BHe⁵⁺ at a bond length of 0.28: a lower bound from the local energy of a Jastrow function, built term by term from a shortlist

Two electrons move around these fixed nuclei, with positions (x, y, z) in bohr:
  1: charge 5 at (0, 0, −0.017)
  2: charge 2 at (0, 0, 0.263)
E is the ground-state energy. In atomic units, without the constant repulsion between the nuclei, H = −∇²/2 + V, where ∇ acts on the coordinates of both electrons, u is the distance between them, and V is 1/u plus the sum over electrons and nuclei of −(charge)/(distance). Write Δ for ∇².
A variational calculation with many Gaussians gives −35.033, a little above E (computed). The task is to prove a lower bound without a basis set.

Terms that are alike share a coefficient, and are written as sums:
  Σ is over all the nuclei
  Σ_A is over nucleus 1
  Σ_B is over nucleus 2
  Σ_K is over the pair (1, 2), 0.28 apart
Inside a sum, a is an electron's distance from the first nucleus and b from the second. So |∇a| = 1 and Δa = 2/a, and c = ∇a·∇b is the cosine of the angle between the directions to the two nuclei. Also r² = x² + y² + z². A term for one electron stands for its sum over both.
Terms for both electrons depend on u and, inside a sum, on the electrons' distances a₁ and a₂ from the nucleus, on Hylleraas's coordinates s = a₁ + a₂ and t = a₁ − a₂, and on the scalar product h of their positions measured from it. In those terms p = a₁a₂, and c is instead h/p, the cosine of the angle between the electrons. Then
  |∇s|² = 2, |∇t|² = 2, |∇u|² = 2, |∇h|² = (s² + t²)/2, ∇s·∇t = 0, ∇s·∇u = s(1 − c)/u, ∇s·∇h = sc, ∇t·∇u = t(1 + c)/u, ∇t·∇h = −tc, ∇u·∇h = −u, Δs = 2s/p, Δt = −2t/p, Δu = 4/u, Δh = 0.

The local energy of φ = exp(−S) is
  W = Hφ/φ = V + ΔS/2 − |∇S|²/2.
For any state ψ, integration by parts gives ⟨ψ|H − W|ψ⟩ = ∫|∇ψ − ψ∇φ/φ|²/2 ≥ 0, so E ≥ inf W (Barta's inequality). Here S must be finite inside the region. It may have cusps, but no kink across a surface, which would add a delta function to W. W is concave in the coefficients of S, so optimizing them is a convex problem with one constraint for each configuration, and only a few constraints are active. Adding a multiple of f to S changes W at the rate Δf/2 − ∇S·∇f. It can raise the best bound by at most its coefficient times the sum of these rates, weighted by the active constraints' Lagrange multipliers. Limits are for ε → 0⁺. Where W diverges, the constraint is that its leading coefficient is not negative, and the rates are those of that coefficient. The rates use the printed coefficients. Multipliers and optimized values are only computed. The multipliers add up to 1, apart from those where W diverges, and negligible ones are left out. “Proved” means that W ≥ the bound was verified for all configurations by interval arithmetic on boxes, with 1/r as a coordinate far away, and with each pole bounded through its coefficient. In six dimensions that is costly, so only the last S is proved. To keep it affordable, the optimization holds the coefficient of each pole at a nucleus above 0.06, and that of 1/u above 0.15. The proved bound is rounded down, and the gaps and the final percentage come from the printed energies.

Start with S = α Σ_A(a) + β Σ_B(a), a product of orbitals on all the nuclei. W's poles at the nuclei must not be negative, so α ≥ 5 and β ≥ 2. But far away all the ∇a are parallel, so |∇S|² tends to at least 98, and the best bound is only −49. S needs each cusp only near its own nucleus.

The first new term comes from a scan of logarithms and reciprocals of sums over the nuclei, with constants sized from the charges and the variational calculation. Every candidate in turn is added, with all the coefficients roughly optimized, and one is picked by how much of the gap to the computed E it closes, with a penalty for its length. The other candidates shown are sampled afterwards, favouring those that gain, but leaving out any that beat it or nearly tie.

Round 1. About 60 candidates are tried for a term γf, including these:
  f = ln(2 Σ_A(exp(−5a)) + Σ_B(exp(−5a))).
  f = ln(Σ(exp(−2.5a))), for which, with m for the sum, ∇m = Σ((−2.5 exp(−2.5a))∇a), Δm = Σ((6.25 − 5/a) exp(−2.5a)) and Δf = Δm/m − |∇m|²/m².
  f = ln(5 Σ_A(exp(−2.5a)) + Σ_B(exp(−2.5a))).
With all the coefficients optimized again:
  f | best γ | bound
  ln(2 Σ_A(exp(−5a)) + Σ_B(exp(−5a))) | −0.48 | −37.0
  ln(Σ(exp(−2.5a))) | −1.7 | −37.2
  ln(5 Σ_A(exp(−2.5a)) + Σ_B(exp(−2.5a))) | −2.8 | −36.8
Keep ln(5 Σ_A(exp(−2.5a)) + Σ_B(exp(−2.5a))), so that S = α Σ_A(a) + β Σ_B(a) + γ ln(5 Σ_A(exp(−2.5a)) + Σ_B(exp(−2.5a))).
Refined further, the optimum has γ ≈ −2.82, β ≈ 0.0587 and α ≈ −1.34, and before rounding gives inf W ≈ −36.83 (computed), which leaves a gap of 1.8 to the computed E.
At the optimum, the active constraints are:
  (1) electron 1 at (0.21, 0, 0.01), 0.21 from nucleus 1; electron 2 at (−0.22, 0, 0.24), 0.22 from nucleus 2; u ≈ 0.49: multiplier 1
  (2) electron 1 at (ε, 0, −0.017), on nucleus 1; electron 2 at (0.37, 0, 0.75), 0.61 from nucleus 2; u ≈ 0.85: εW → α − 2.27γ − 5 (to three digits), multiplier 2.7

Later terms often gain nothing until others are there, so a larger search, which is not shown, first makes a shortlist. From about 230 simple terms, sized in the same way, it adds many to S, picking each to reduce the mean square of W's shortfall below a goal near the computed E. It then drops the least useful of them until eight are left, and repeats the adding and dropping twice more.
The later rounds go back to the S of round 1, and only decide in what order to add these terms, and when to stop. Each optimizes roughly with every unused one, then fully with the three that look best, and keeps the best of those. Their pairs are tried too, and the best pair is kept instead if it does clearly better and none of the three gains much alone. Only then are the pairs shown, without near-ties. A few other terms are drawn at random for comparison. They are never kept, and are left out if they nearly tie with the best of the three, or beat it.

Round 2. The shortlist has eight candidates for a term δf, and these look best:
  f = ln(0.5 + u), Δf = 4/(u(0.5 + u)) − 2/(0.5 + u)².
  f = Σ(h/(0.2 + s)²), Δf = Σ(−4hs/(p(0.2 + s)³) − 4sc/(0.2 + s)³ + 12h/(0.2 + s)⁴).
  f = Σ_K(1/(0.01 + ab)), Δf = Σ_K(−2a/(b(0.01 + ab)²) − 2b/(a(0.01 + ab)²) − 2c/(0.01 + ab)² + 2a²/(0.01 + ab)³ + 2b²/(0.01 + ab)³ + 4abc/(0.01 + ab)³).
Others, for comparison:
  f = ln(Σ(1/(0.1 + a²))), for which, with m for the sum, ∇m = Σ((−2a/(0.1 + a²)²)∇a), Δm = Σ(8a²/(0.1 + a²)³ − 6/(0.1 + a²)²) and Δf = Δm/m − |∇m|²/m².
  f = ln(Σ(1/(1 + a))), for which, with m for the sum, ∇m = Σ((−1/(1 + a)²)∇a), Δm = Σ(2/(1 + a)³ − 2/(a(1 + a)²)) and Δf = Δm/m − |∇m|²/m².
With all the coefficients optimized again:
  f | rates at (1), (2) | weighted sum | best δ | bound
  ln(0.5 + u) | −7.0, 0 | −7 | −0.080 | −36.32
  Σ(h/(0.2 + s)²) | 9.6, 0 | 9.6 | 0.036 | −36.50
  Σ_K(1/(0.01 + ab)) | 780, −2800 | −6800 | −0.0000094 | −36.79
  ln(Σ(1/(0.1 + a²))) | 2.8, 0 | 2.8 | no gain (meaning under about 1% of what is left to gain)
  ln(Σ(1/(1 + a))) | 1.7, −0.56 | 0.19 | 0.11 | −36.81
Keep ln(0.5 + u), so that S = α Σ_A(a) + β Σ_B(a) + γ ln(5 Σ_A(exp(−2.5a)) + Σ_B(exp(−2.5a))) + δ ln(0.5 + u).
Refined further, the optimum has δ ≈ −0.0811, γ ≈ −2.8, β ≈ 0.048 and α ≈ −1.31, and before rounding gives inf W ≈ −36.32 (computed), which leaves a gap of 1.3.
At the optimum, the active constraints are:
  (1) electron 1 at (0.12, 0, 0.07), 0.15 from nucleus 1; electron 2 at (1.09, 0, 0.77), 1.2 from nucleus 2; u ≈ 1.2: multiplier 0.99
  (2) electron 1 at (0.17, 0, 0.02), 0.17 from nucleus 1; electron 2 at (−0.17, 0, 0.3), 0.17 from nucleus 2; u ≈ 0.44: multiplier 0.01
  (3) electron 1 at (ε, 0, −0.017), on nucleus 1; electron 2 at (0.11, 0, 0.34), 0.13 from nucleus 2; u ≈ 0.37: εW → α − 2.27γ − 5 (to three digits), multiplier 3
  (4) electron 1 at (ε, 0, 0.263), on nucleus 2; electron 2 at (0.41, 0, 0.07), 0.42 from nucleus 1; u ≈ 0.45: εW → β − 0.718γ − 2 (to three digits), multiplier 1.1

Round 3. The shortlist has seven candidates for a term ηf, and these look best:
  f = Σ(h/(0.2 + s)²).
  f = Σ_K(1/(0.01 + ab)).
  f = Σ_A(t²/(0.3 + u)), Δf = Σ_A(4/(0.3 + u) − 4t²/(p(0.3 + u)) − 4t²(2 + c)/(u(0.3 + u)²) + 4t²/(0.3 + u)³).
Others, for comparison:
  f = Σ_B(ln(0.01 + a²)), Δf = Σ_B(6/(0.01 + a²) − 4a²/(0.01 + a²)²).
  f = Σ(t²u/(1 + s)³), Δf = Σ(4t²(2 + c)/(u(1 + s)³) + 4u/(1 + s)³ − 4t²u/(p(1 + s)³) + 6st²(c − 1)/(u(1 + s)⁴) − 6st²u/(p(1 + s)⁴) + 24t²u/(1 + s)⁵).
With all the coefficients optimized again:
  f | rates at (1), (2), (3), (4) | weighted sum | best η | bound
  Σ(h/(0.2 + s)²) | −4.9, 9.6, 0, 0 | −4.8 | −0.018 | −36.25
  Σ_K(1/(0.01 + ab)) | 330, 970, −2800, −2800 | −11000 | −0.0000058 | −36.27
  Σ_A(t²/(0.3 + u)) | −12, 1.5, −1.1, 0 | −15 | −0.058 | −36.14
  Σ_B(ln(0.01 + a²)) | 7.8, −3.8, 0, 0 | 7.7 | no gain
  Σ(t²u/(1 + s)³) | −1.0, 0.33, −0.15, −0.20 | −1.7 | −0.10 | −36.28
Keep Σ_A(t²/(0.3 + u)), so that S = α Σ_A(a) + β Σ_B(a) + γ ln(5 Σ_A(exp(−2.5a)) + Σ_B(exp(−2.5a))) + δ ln(0.5 + u) + η Σ_A(t²/(0.3 + u)).
Refined further, the optimum has η ≈ −0.0578, δ ≈ −0.154, γ ≈ −2.96, β ≈ −0.012 and α ≈ −1.67, and before rounding gives inf W ≈ −36.15 (computed), which leaves a gap of 1.1.
At the optimum, the active constraints are:
  (1) electron 1 at (−0.154, 0, 0.152), 0.19 from nucleus 2; electron 2 at (0.85/ε, 0, −0.53/ε), far away: multiplier 0.7
  (2) electron 1 at (−0.18, 0, 0.14), 0.22 from nucleus 2; electron 2 at (0.18, 0, 0.14), 0.22 from nucleus 2; u ≈ 0.36: multiplier 0.18
  (3) electron 1 at (0.1, 0, 0.03), 0.11 from nucleus 1; electron 2 at (0.16, 0, 0.28), 0.16 from nucleus 2; u ≈ 0.26: multiplier 0.12
  (4) electron 1 at (ε², 0, −0.017), on nucleus 1; electron 2 at (0.6ε, 0, −0.017 − 0.8ε), on nucleus 1; u → 0: ε²W → α − 2.27γ − 5 (to three digits), multiplier 4

Round 4. The shortlist has six candidates for a term ζf, and these look best:
  f = ln(Σ(1/(0.2 + a²))), for which, with m for the sum, ∇m = Σ((−2a/(0.2 + a²)²)∇a), Δm = Σ(8a²/(0.2 + a²)³ − 6/(0.2 + a²)²) and Δf = Δm/m − |∇m|²/m².
  f = Σ_K(ab/(0.2 + a + b)), Δf = Σ_K(2a/(b(0.2 + a + b)) + 2b/(a(0.2 + a + b)) + 2c/(0.2 + a + b) − 2a(2 + c)/(0.2 + a + b)² − 2b(2 + c)/(0.2 + a + b)² + 4ab(1 + c)/(0.2 + a + b)³).
  f = Σ_K(1/(0.01 + ab)).
Others, for comparison:
  f = ln(0.03 Σ_A(exp(−10a)) + Σ_B(exp(−10a))).
  f = Σ_A(t²/(1 + s)²), Δf = Σ_A(4/(1 + s)² − 4t²/(p(1 + s)²) − 4st²/(p(1 + s)³) + 12t²/(1 + s)⁴).
With all the coefficients optimized again:
  f | rates at (1), (2), (3), (4) | weighted sum | best ζ | bound
  ln(Σ(1/(0.2 + a²))) | −4.5, −6.8, −10, 0 | −5.6 | −0.046 | −35.98
  Σ_K(ab/(0.2 + a + b)) | −2.6, −0.013, 1.3, 0.58 | 0.65 | 0.63 | −35.90
  Σ_K(1/(0.01 + ab)) | 350, 720, 910, −2800 | −11000 | −0.000030 | −35.95
  ln(0.03 Σ_A(exp(−10a)) + Σ_B(exp(−10a))) | 25, −42, −47, −3.3 | −8.9 | −0.028 | −36.02
  Σ_A(t²/(1 + s)²) | 0, 0.92, −0.32, 0 | 0.13 | 0.16 | −36.13
Keep Σ_K(ab/(0.2 + a + b)), so that S = α Σ_A(a) + β Σ_B(a) + γ ln(5 Σ_A(exp(−2.5a)) + Σ_B(exp(−2.5a))) + δ ln(0.5 + u) + η Σ_A(t²/(0.3 + u)) + ζ Σ_K(ab/(0.2 + a + b)).
Refined further, the optimum has ζ ≈ 0.631, η ≈ −0.1, δ ≈ −0.149, γ ≈ −2.34, β ≈ 0.178 and α ≈ −0.621, and before rounding gives inf W ≈ −35.9 (computed), which leaves a gap of 0.87.
At the optimum, the active constraints are:
  (1) electron 1 at (0.107, 0.001, 0.004), 0.11 from nucleus 1; electron 2 at (0.176, 0, 0.318), 0.18 from nucleus 2; u ≈ 0.32: multiplier 0.39
  (2) electron 1 at (−0.18, 0, 0.03), 0.19 from nucleus 1; electron 2 at (1/ε, 0, −0.1/ε), far away: multiplier 0.27
  (3) electron 1 at (0.145, 0.001, 0.051), 0.16 from nucleus 1; electron 2 at (−0.145, 0, 0.052), 0.16 from nucleus 1; u ≈ 0.29: multiplier 0.22
  (4) electron 1 at (0, 0, 0.42), 0.16 from nucleus 2; electron 2 at (0, 0, −1/ε), far away: multiplier 0.12
  (5) electron 1 at (ε², 0, −0.017), on nucleus 1; electron 2 at (0.6ε, 0, −0.017 − 0.8ε), on nucleus 1; u → 0: ε²W → α − 2.27γ + 0.583ζ − 5 (to three digits), multiplier 1.2

Round 5. The shortlist has five candidates for a term κf, and these look best:
  f = Σ(t²u/(0.2 + s)³), Δf = Σ(4t²(2 + c)/(u(0.2 + s)³) + 4u/(0.2 + s)³ − 4t²u/(p(0.2 + s)³) + 6st²(c − 1)/(u(0.2 + s)⁴) − 6st²u/(p(0.2 + s)⁴) + 24t²u/(0.2 + s)⁵).
  f = ln(Σ(1/(0.2 + a²))).
  f = Σ_A(t⁴/(0.2 + s)⁴), Δf = Σ_A(24t²/(0.2 + s)⁴ − 8t⁴/(p(0.2 + s)⁴) − 8st⁴/(p(0.2 + s)⁵) + 40t⁴/(0.2 + s)⁶).
Others, for comparison:
  f = Σ(t²/(1 + s + u)), Δf = Σ(4/(1 + s + u) − 4t²/(p(1 + s + u)) − 4t²(2 + c)/(u(1 + s + u)²) − 2st²/(p(1 + s + u)²) + 4st²(1 − c)/(u(1 + s + u)³) + 8t²/(1 + s + u)³).
  f = Σ_K(ab/(0.05 + a + b)), Δf = Σ_K(2a/(b(0.05 + a + b)) + 2b/(a(0.05 + a + b)) + 2c/(0.05 + a + b) − 2a(2 + c)/(0.05 + a + b)² − 2b(2 + c)/(0.05 + a + b)² + 4ab(1 + c)/(0.05 + a + b)³).
With all the coefficients optimized again:
  f | rates at (1), (2), (3), (4), (5) | weighted sum | best κ | bound
  Σ(t²u/(0.2 + s)³) | 4.9, 0, 5.7, 0, 0 | 3.2 | 0.038 | −35.81
  ln(Σ(1/(0.2 + a²))) | −7.0, −2.1, −11, 0.62, 0 | −5.6 | −0.10 | −35.59
  Σ_A(t⁴/(0.2 + s)⁴) | 2.4, 0, 0.000029, 0, 0 | 0.94 | 0.033 | −35.87
  Σ(t²/(1 + s + u)) | 0.13, −3.4, 2.4, 1.7, 0 | −0.14 | no gain
  Σ_K(ab/(0.05 + a + b)) | 0.786, −3.36, −0.0367, −3.22, 0.848 | 0.022 | no gain
Keep ln(Σ(1/(0.2 + a²))), so that S = α Σ_A(a) + β Σ_B(a) + γ ln(5 Σ_A(exp(−2.5a)) + Σ_B(exp(−2.5a))) + δ ln(0.5 + u) + η Σ_A(t²/(0.3 + u)) + ζ Σ_K(ab/(0.2 + a + b)) + κ ln(Σ(1/(0.2 + a²))).
Refined further, the optimum has κ ≈ −0.0986, ζ ≈ 0.785, η ≈ −0.132, δ ≈ −0.176, γ ≈ −2.18, β ≈ 0.103 and α ≈ −0.366, and before rounding gives inf W ≈ −35.59 (computed), which leaves a gap of 0.56.
At the optimum, the active constraints are:
  (1) electron 1 at (0.06, 0, 0.1), 0.13 from nucleus 1; electron 2 at (0.35, 0, −0.03), 0.35 from nucleus 1; u ≈ 0.32: multiplier 0.42
  (2) electron 1 at (0.19, 0, 0.01), 0.19 from nucleus 1; electron 2 at (0.22, 0, 0.54), 0.35 from nucleus 2; u ≈ 0.53: multiplier 0.4
  (3) electron 1 at (0, 0, 0.43), 0.17 from nucleus 2; electron 2 at (0, 0, −1/ε), far away: multiplier 0.18
  (4) electron 1 at (ε², 0, −0.017), on nucleus 1; electron 2 at (0.8ε, 0, −0.017 − 0.6ε), on nucleus 1; u → 0: ε²W → α − 2.27γ + 0.583ζ − 5 (to three digits), multiplier 2.8

Round 6. The shortlist has four candidates for a term νf, and these look best:
  f = Σ_K(1/(0.01 + ab)).
  f = Σ(h/(0.2 + s)²).
  f = Σ_A(t⁴/(0.2 + s)⁴).
Others, for comparison:
  f = Σ(h²/(0.5 + s)⁴), Δf = Σ((s² + t²)/(0.5 + s)⁴ − 8h²s/(p(0.5 + s)⁵) − 16hsc/(0.5 + s)⁵ + 40h²/(0.5 + s)⁶).
  f = Σ_K((a − b)³), Δf = Σ_K(−6a²/b + 30a + 6b²/a − 30b − 12ac + 12bc).
With all the coefficients optimized again:
  f | rates at (1), (2), (3), (4) | weighted sum | best ν | bound
  Σ_K(1/(0.01 + ab)) | −280, 590, 590, −2800 | −7600 | −0.000039 | −35.46
  Σ(h/(0.2 + s)²) | −6.4, −2.5, 0, 0 | −3.7 | −0.015 | −35.54
  Σ_A(t⁴/(0.2 + s)⁴) | 1.8, 2.1, 0, 0 | 1.6 | 0.043 | −35.52
  Σ(h²/(0.5 + s)⁴) | 0.0061, 0.17, 0, 0 | 0.071 | no gain
  Σ_K((a − b)³) | −0.582, −0.545, −0.882, 0.235 | 0.037 | no gain
Keep Σ_K(1/(0.01 + ab)), so that S = α Σ_A(a) + β Σ_B(a) + γ ln(5 Σ_A(exp(−2.5a)) + Σ_B(exp(−2.5a))) + δ ln(0.5 + u) + η Σ_A(t²/(0.3 + u)) + ζ Σ_K(ab/(0.2 + a + b)) + κ ln(Σ(1/(0.2 + a²))) + ν Σ_K(1/(0.01 + ab)).
Refined further, the optimum has ν ≈ −0.0000396, κ ≈ −0.13, ζ ≈ 0.663, η ≈ −0.146, δ ≈ −0.168, γ ≈ −2.21, β ≈ 0.116 and α ≈ −0.456, and before rounding gives inf W ≈ −35.46 (computed), which leaves a gap of 0.43.
At the optimum, the active constraints are:
  (1) electron 1 at (0.1, 0.2, −0.05), 0.23 from nucleus 1; electron 2 at (0.31, 0, 0.52), 0.40 from nucleus 2; u ≈ 0.64: multiplier 0.62
  (2) electron 1 at (0.083, 0, −0.029), 0.084 from nucleus 1; electron 2 at (0.105, 0, 0.18), 0.13 from nucleus 2; u ≈ 0.21: multiplier 0.38
  (3) electron 1 at (ε², 0, −0.017), on nucleus 1; electron 2 at (0.8ε, 0, −0.017 − 0.6ε), on nucleus 1; u → 0: ε²W → α − 2.27γ + 0.583ζ − 2800ν − 5 (to three digits), multiplier 0.2

Round 7. The shortlist has three candidates for a term τf:
  f = Σ_A(t⁴/(0.2 + s)⁴).
  f = Σ(t²u/(0.2 + s)³).
  f = Σ(h/(0.2 + s)²).
Others, for comparison:
  f = Σ_A(t²/(0.2 + s)), Δf = Σ_A(4/(0.2 + s) − 4t²/(p(0.2 + s)) − 2st²/(p(0.2 + s)²) + 4t²/(0.2 + s)³).
  f = Σ_K(1/(0.05 + ab)), Δf = Σ_K(−2a/(b(0.05 + ab)²) − 2b/(a(0.05 + ab)²) − 2c/(0.05 + ab)² + 2a²/(0.05 + ab)³ + 2b²/(0.05 + ab)³ + 4abc/(0.05 + ab)³).
  f = Σ_A(t²/(1 + s)), Δf = Σ_A(4/(1 + s) − 4t²/(p(1 + s)) − 2st²/(p(1 + s)²) + 4t²/(1 + s)³).
With all the coefficients optimized again:
  f | rates at (1), (2), (3) | weighted sum | best τ | bound
  Σ_A(t⁴/(0.2 + s)⁴) | 1.8, 2.7, 0 | 2.1 | 0.048 | −35.39
  Σ(t²u/(0.2 + s)³) | 2.9, 4.9, 0 | 3.7 | 0.037 | −35.35
  Σ(h/(0.2 + s)²) | 0.24, −7.6, 0 | −2.7 | −0.022 | −35.42
  Σ_A(t²/(0.2 + s)) | 0.85, 0.50, 0 | 0.72 | 0.066 | −35.43
  Σ_K(1/(0.05 + ab)) | 195, −264, −112 | −1.8 | no gain
  Σ_A(t²/(1 + s)) | 0.21, 0.23, 0 | 0.22 | 0.093 | −35.44
Keep Σ(t²u/(0.2 + s)³), so that S = α Σ_A(a) + β Σ_B(a) + γ ln(5 Σ_A(exp(−2.5a)) + Σ_B(exp(−2.5a))) + δ ln(0.5 + u) + η Σ_A(t²/(0.3 + u)) + ζ Σ_K(ab/(0.2 + a + b)) + κ ln(Σ(1/(0.2 + a²))) + ν Σ_K(1/(0.01 + ab)) + τ Σ(t²u/(0.2 + s)³).
Refined further, the optimum has τ ≈ 0.0364, ν ≈ −0.0000344, κ ≈ −0.119, ζ ≈ 0.64, η ≈ −0.157, δ ≈ −0.184, γ ≈ −2.28, β ≈ 0.113 and α ≈ −0.59, and before rounding gives inf W ≈ −35.35 (computed), which leaves a gap of 0.32.
At the optimum, the active constraints are:
  (1) electron 1 at (0.23, 0, −0.08), 0.24 from nucleus 1; electron 2 at (0.34, 0, 0.32), 0.34 from nucleus 2; u ≈ 0.41: multiplier 0.43
  (2) electron 1 at (0.08, 0, −0.04), 0.083 from nucleus 1; electron 2 at (0.13, 0, 0.15), 0.17 from nucleus 2; u ≈ 0.20: multiplier 0.27
  (3) electron 1 at (−0.096, 0, 0.038), 0.11 from nucleus 1; electron 2 at (0.486, 0, 0.112), 0.50 from nucleus 1; u ≈ 0.59: multiplier 0.22
  (4) electron 1 at (0.05, 0, 0.3), 0.062 from nucleus 2; electron 2 at (0.39, 0, −0.21), 0.44 from nucleus 1; u ≈ 0.61: multiplier 0.06
  (5) electron 1 at (0, 0, 0.56), 0.30 from nucleus 2; electron 2 at (0, 0, −1/ε), far away: multiplier 0.02
  (6) electron 1 at (ε², 0, −0.017), on nucleus 1; electron 2 at (0.6ε, 0, −0.017 − 0.8ε), on nucleus 1; u → 0: ε²W → α − 2.27γ + 0.583ζ − 2800ν − 5 (to three digits), multiplier 0.21

Round 8. The shortlist has two candidates for a term ξf:
  f = Σ(h/(0.2 + s)²).
  f = Σ_A(t⁴/(0.2 + s)⁴).
Others, for comparison:
  f = Σ_B(h/(0.2 + s)²), Δf = Σ_B(−4hs/(p(0.2 + s)³) − 4sc/(0.2 + s)³ + 12h/(0.2 + s)⁴).
  f = z²/√(0.05 + r²), Δf = −7z²/((0.05 + r²)√(0.05 + r²)) + 3r²z²/((0.05 + r²)²√(0.05 + r²)) + 2/√(0.05 + r²).
  f = Σ_B(√(0.01 + a²)), Δf = Σ_B(3/√(0.01 + a²) − a²/((0.01 + a²)√(0.01 + a²))).
With all the coefficients optimized again:
  f | rates at (1), (2), (3), (4), (5), (6) | weighted sum | best ξ | bound
  Σ(h/(0.2 + s)²) | −3.8, −7.9, 8.4, 1.9, 0, 0 | −1.8 | −0.012 | −35.34
  Σ_A(t⁴/(0.2 + s)⁴) | 1.1, 2.6, 1.2, 0.19, 0, 0 | 1.5 | 0.022 | −35.33
  Σ_B(h/(0.2 + s)²) | −1.6, −3.6, 3.5, 1.5, 0, 0 | −0.8 | −0.0089 | −35.35
  z²/√(0.05 + r²) | 0.31, 2.6, 4.9, −6.8, −14, 0 | 1.2 | 0.0053 | −35.35
  Σ_B(√(0.01 + a²)) | −3.82, 4.72, 0.877, 5.61, −7.98, 0 | 0.0017 | no gain
One pair, as ξf + θg:
  f | g | best ξ, θ | bound
  Σ_A(t⁴/(0.2 + s)⁴) | Σ(h/(0.2 + s)²) | 0.026, −0.014 | −35.30
Keep Σ_A(t⁴/(0.2 + s)⁴) and Σ(h/(0.2 + s)²), so that S = α Σ_A(a) + β Σ_B(a) + γ ln(5 Σ_A(exp(−2.5a)) + Σ_B(exp(−2.5a))) + δ ln(0.5 + u) + η Σ_A(t²/(0.3 + u)) + ζ Σ_K(ab/(0.2 + a + b)) + κ ln(Σ(1/(0.2 + a²))) + ν Σ_K(1/(0.01 + ab)) + τ Σ(t²u/(0.2 + s)³) + ξ Σ_A(t⁴/(0.2 + s)⁴) + θ Σ(h/(0.2 + s)²).
Refined further, the optimum has θ ≈ −0.0145, ξ ≈ 0.0265, τ ≈ 0.024, ν ≈ −0.0000306, κ ≈ −0.12, ζ ≈ 0.664, η ≈ −0.144, δ ≈ −0.2, γ ≈ −2.23, β ≈ 0.12 and α ≈ −0.485, and before rounding gives inf W ≈ −35.304 (computed), which leaves a gap of 0.27.

With the coefficients rounded one at a time, optimizing the rest again, and with room left for the interval arithmetic,
  S = −0.43 Σ_A(a) + 0.122 Σ_B(a) − 2.2 ln(5 Σ_A(exp(−2.5a)) + Σ_B(exp(−2.5a))) − 0.198 ln(0.5 + u) − 0.14 Σ_A(t²/(0.3 + u)) + 0.7 Σ_K(ab/(0.2 + a + b)) − 0.12 ln(Σ(1/(0.2 + a²))) − 0.00003 Σ_K(1/(0.01 + ab)) + 0.02 Σ(t²u/(0.2 + s)³) + 0.03 Σ_A(t⁴/(0.2 + s)⁴) − 0.014 Σ(h/(0.2 + s)²)
is proved to give E ≥ −35.34. Without the electrons' repulsion the energy would be −38.33 (computed), so the bound recovers about 91% of what the repulsion adds.